Is the CCSD density matrix that of any state? Difluorovinylidene (C₂F₂) with C1–F1 at 1.6 Å, (8e, 8o)

The model geometry is planar C2v, with these bond lengths in Å: C1–F1, C1–F2 1.30; C1–C2 1.35. Angle: F1–C1–F2 114°. From there C1–F1 is set to 1.6 Å, the pieces moving rigidly. H is the Coulomb Hamiltonian of 8 electrons in the 8 natural orbitals of a ¹A′ CASSCF/cc-pVDZ solution, with 11 inner orbitals (9 a′, 2 a″) kept full. This finite model is defined by its integrals in double precision, and its lower bounds say nothing about the continuum.

Orbitals (Cs labels; main atomic weights):
1 (a′): σ(C1–C2); C1 2s 26%, C1 2p 24%, C2 2p 23%
2 (a′): σ(C1–F1); F1 2p 63%, C1 2p 23%
3 (a″): π(C1–C2); C2 2p 50%, C1 2p 47%
4 (a′): on C2; C2 2s 54%, C2 2p 40%
5 (a′): mixed; C2 2p 67%, F1 2p 12%
6 (a″): π*(C1–C2); C2 2p 48%, C1 2p 46%
7 (a′): σ*(C1–F1); C2 2p 31%, C1 2p 26%, C1 2s 18%
8 (a′): σ*(C1–C2); C2 2p 32%, C1 2p 27%, C1 2s 18%

The determinant Φ with occupations |22220000⟩ lies at −274.3909 hartree. E is H's lowest singlet eigenvalue, in millihartree (mEh) from there, and −E will be called the correlation energy. Which positivity conditions do the CCSD moments break, and does that take the CCSD energy below E?

Energy bounds are rounded outwards (lower ones down, upper ones up), and the Hartree–Fock, MP2, CCSD and CCSD(T) energies towards E. The bounds' gaps, and the percentages that follow, come from the printed numbers.

⟨H⟩ is linear in the one- and two-electron density matrices (the moments), so its minimum under conditions that every state obeys is a lower bound, here certified in interval arithmetic. The minimizing moments are called the optimum. With annihilators a, occupations n = a†a and their total N, ⟨B†B⟩ ≥ 0 for any linear combination B of monomials aa (D), a†a† (Q) or a†a (G). For aaa (T1) or a†aa (T2), the three-electron terms cancel in ⟨B†B + BB†⟩ ≥ 0. The moments are spin-invariant, and obey the sum rules ⟨X(N − 8)⟩ = ⟨XS_z⟩ = 0 for X = 1 or a†a.

Full CI (924 ¹A′ functions) gives a state Ψ with the leading weights |22220000⟩ 0.884, |22020200⟩ 0.027, |22202000⟩ 0.019, |20221010⟩ 0.010, |22201010⟩ 0.0095, |20220020⟩ 0.0086. Ψ proves E ≤ −134.743 and is numerically exact, so a lower bound's gap to that is its own slack. MP2, CCSD (iterated from the CISD amplitudes) and CCSD(T) are floating-point values for the same H, on the restricted Hartree–Fock solution that Φ relaxes to. Its HOMO–LUMO gap is 0.57 hartree. In mEh from Φ, it lies at −0.685, MP2 at −92.406, CCSD at −133.604 and CCSD(T) at −134.336.

The CCSD moments are symmetrized matrix elements between its left (Λ) and right states. They obey the sum rules and give its energy, but since the two states differ, squares need not be positive. Like the optima, they are uncertified. In this selection, n with no arrow counts both spins, and S is an orbital's spin.
rounded mean of | Ψ | CCSD | DQG+T1+T2 | DQG
n₁ | 1.982 | 1.982 | 1.981 | 1.976
n₂ | 1.935 | 1.936 | 1.935 | 1.928
n₃ | 1.924 | 1.925 | 1.923 | 1.900
n₄ | 1.917 | 1.920 | 1.915 | 1.896
n₅ | 0.084 | 0.082 | 0.086 | 0.118
n₆ | 0.079 | 0.078 | 0.080 | 0.095
n₇ | 0.060 | 0.059 | 0.060 | 0.062
n₈ | 0.019 | 0.018 | 0.019 | 0.024
a†₆↑a†₆↓a₃↓a₃↑ | −0.169 | −0.169 | −0.169 | −0.171
a†₅↑a†₅↓a₄↓a₄↑ | −0.140 | −0.137 | −0.142 | −0.136
a†₇↑a†₇↓a₂↓a₂↑ | −0.096 | −0.096 | −0.096 | −0.096
S₅·S₇ | −0.020 | −0.021 | −0.020 | −0.020
S₃·S₆ | −0.007 | −0.007 | −0.007 | −0.005

An eigenvalue is the least value of a condition's mean square over B with coefficients of norm 1. For the CCSD moments:
condition | eigenvalue | its operator B
D | −0.00025 | 0.62 a₆↓a₆↑ − 0.51 a₇↓a₇↑ − 0.35 a₅↓a₅↑ + 0.32 a₇↓a₅↑ − 0.32 a₇↑a₅↓ + …
Q | −0.00024 | 0.81 a†₃↑a†₃↓ − 0.39 a†₄↑a†₄↓ − 0.30 a†₂↑a†₂↓ + 0.16 a†₂↑a†₄↓ − 0.16 a†₂↓a†₄↑ + …
G | −0.00020 | 0.44 a†₃↑a₆↑ − 0.44 a†₃↓a₆↓ − 0.44 a†₂↑a₇↑ + 0.44 a†₂↓a₇↓ − 0.18 a†₂↑a₅↑ + …
T1 | above −10⁻⁵ | –
T2 | −0.00026 | 0.37 n₇↑a₄↑ + 0.33 n₇↓a₄↑ − 0.32 n₄↓a₄↑ + 0.28 n₅↑a₄↑ − 0.25 a†₇↓a₅↓a₄↑ + …

CCSD violates D, for example on orbitals 1 [σ(C1–C2)], 2 [σ(C1–F1)], 4 [on C2], 7 [σ*(C1–F1)] and 8 [σ*(C1–C2)]. Take B₁ = a₂↑a₁↑, B₂ = a₄↑a₂↑ and B₃ = a₈↑a₇↑.
rounded mean of | Ψ | CCSD
B₁†B₁ = n₁↑n₂↑ | 0.958927 | 0.959494
B₂†B₂ = n₂↑n₄↑ | 0.927457 | 0.928364
B₃†B₃ = n₇↑n₈↑ | 0.000415 | 0.000105
B₁†B₂ = −n₂↑a†₁↑a₄↑ | −0.000103 | −0.000573
B₁†B₃ = a†₁↑a†₂↑a₈↑a₇↑ | 0.008985 | 0.008598
B₂†B₃ = a†₂↑a†₄↑a₈↑a₇↑ | −0.005936 | −0.005558
For B = 2B₁ − B₂ − 200B₃, the last column gives ⟨B†B⟩ = 4×0.959494 + 0.928364 + 40000×0.000105 + 4×0.000573 − 800×0.008598 − 400×0.005558 = −0.132968, against 11.801177 in Ψ.

CCSD violates Q, for example on orbitals 1 [σ(C1–C2)], 3 [π(C1–C2)] and 6 [π*(C1–C2)]. Take B₁ = a†₆↑a†₆↓, B₂ = a†₃↑a†₃↓ and B₃ = a†₁↑a†₁↓.
rounded mean of | Ψ | CCSD
B₁†B₁ = (1−n₆↑)(1−n₆↓) = 1 − n₆↑ − n₆↓ + n₆↑n₆↓ | 0.953030 | 0.953901
B₂†B₂ = (1−n₃↑)(1−n₃↓) = 1 − n₃↑ − n₃↓ + n₃↑n₃↓ | 0.030681 | 0.030475
B₃†B₃ = (1−n₁↑)(1−n₁↓) = 1 − n₁↑ − n₁↓ + n₁↑n₁↓ | 0.003208 | 0.003031
B₁†B₂ = a₆↓a₆↑a†₃↑a†₃↓ = a†₃↑a†₃↓a₆↓a₆↑ | −0.168911 | −0.169185
B₁†B₃ = a₆↓a₆↑a†₁↑a†₁↓ = a†₁↑a†₁↓a₆↓a₆↑ | −0.014295 | −0.014051
B₂†B₃ = a₃↓a₃↑a†₁↑a†₁↓ = a†₁↑a†₁↓a₃↓a₃↑ | 0.003628 | 0.003656
For B = 5B₁ + 29B₂ − 12B₃, the last column gives ⟨B†B⟩ = 25×0.953901 + 841×0.030475 + 144×0.003031 − 290×0.169185 + 120×0.014051 − 696×0.003656 = −0.008642, against 0.296545 in Ψ.

The lower bounds L are:
conditions | L | gap over −E | seconds
DQ | −1502.302 | 1015% | 0.3
DQG | −153.140 | 14% | 0.3
DQG+T1 | −141.094 | 4.7% | 0.7
DQG+T1+T2 | −135.374 | 0.47% | 6.7
Each comes with an identity ⟨H⟩ − L = a sum of squares, which holds for any moments that obey the sum rules. Split by condition, the certificates found give, in mEh:
certificate | moments | D | Q | G | T1 | T2 | rounding | ⟨H⟩ − L
DQ | Ψ | 668.445 | 699.114 | – | – | – | 0.000 | 1367.559
DQ | CCSD | 669.294 | 699.404 | – | – | – | 0.000 | 1368.698
DQG | Ψ | 2.970 | 3.000 | 12.426 | – | – | 0.001 | 18.397
DQG | CCSD | 2.912 | 3.225 | 13.400 | – | – | −0.001 | 19.536
DQG+T1 | Ψ | 0.387 | 0.237 | 2.452 | 3.274 | – | 0.001 | 6.351
DQG+T1 | CCSD | 0.275 | 0.406 | 3.469 | 3.341 | – | −0.001 | 7.490
DQG+T1+T2 | Ψ | 0.011 | 0.029 | 0.163 | 0.007 | 0.419 | 0.002 | 0.631
DQG+T1+T2 | CCSD | 0.031 | 0.085 | 0.490 | 0.008 | 1.157 | −0.001 | 1.770

CCSD is at least 1.139 mEh above E (about 0.85% of −E), although no state has its moments. CCSD(T) is at least 0.407 mEh above E (about 0.30% of −E). MP2 is at least 42.337 mEh above E (about 31% of −E).